A wire with two sharp bends

A hard-walled strip of width 1 has mitred corners. Its centre line comes from infinity, turns 60° left at A, runs 2, turns 60° right at B, and goes on for ever. Bound the eigenvalues λₙ of −∇² below the continuum's edge π².

Bounds are rounded outwards (lower ones down, upper ones up). Gaps and binding energies come from the printed numbers.

Let the two leads start 1/4 beyond the first and last inner corners. Cut each lead off. A hard wall at the cut raises the levels. A Robin wall with the coefficient κ = √(t − ε), where t is that lead's threshold, can only lower any level that lies below the energy ε. With ε at the edge, finite elements (Lehmann–Goerisch from below, Ritz from above) bracket the count:

lead kept, in widths | Robin levels ≥ | hard levels ≤ | count | time
0 | 9.256, 10.20 | 10.76 | 0 to 1 | 0.3 s
1/2 | 9.414, 10.07 | 10.06 | 0 to 1 | 0.3 s
3/2 | 9.528, 9.976 | 9.694, 10.55 | 1 | 0.4 s

Putting ε at the level gives the lower bound below, and trial tails that decay at the rate κ give the upper one. Binding is the edge minus the upper bound.

n | κ | lower | upper | binding/edge | gap/binding
1 | 0.5285 | 9.58981 | 9.59013 | 2.83% | 0.11%

So exactly one level lies below the edge. By the same method, a lone bend has its lowest level in [9.7195, 9.7199] at 60°. So by the upper bounds λ₁ binds 1.87 times as strongly as the sharpest bend alone. The table gives the trial probabilities (uncertified).

n | AB | both ends
1 | 46.1% | 53.9%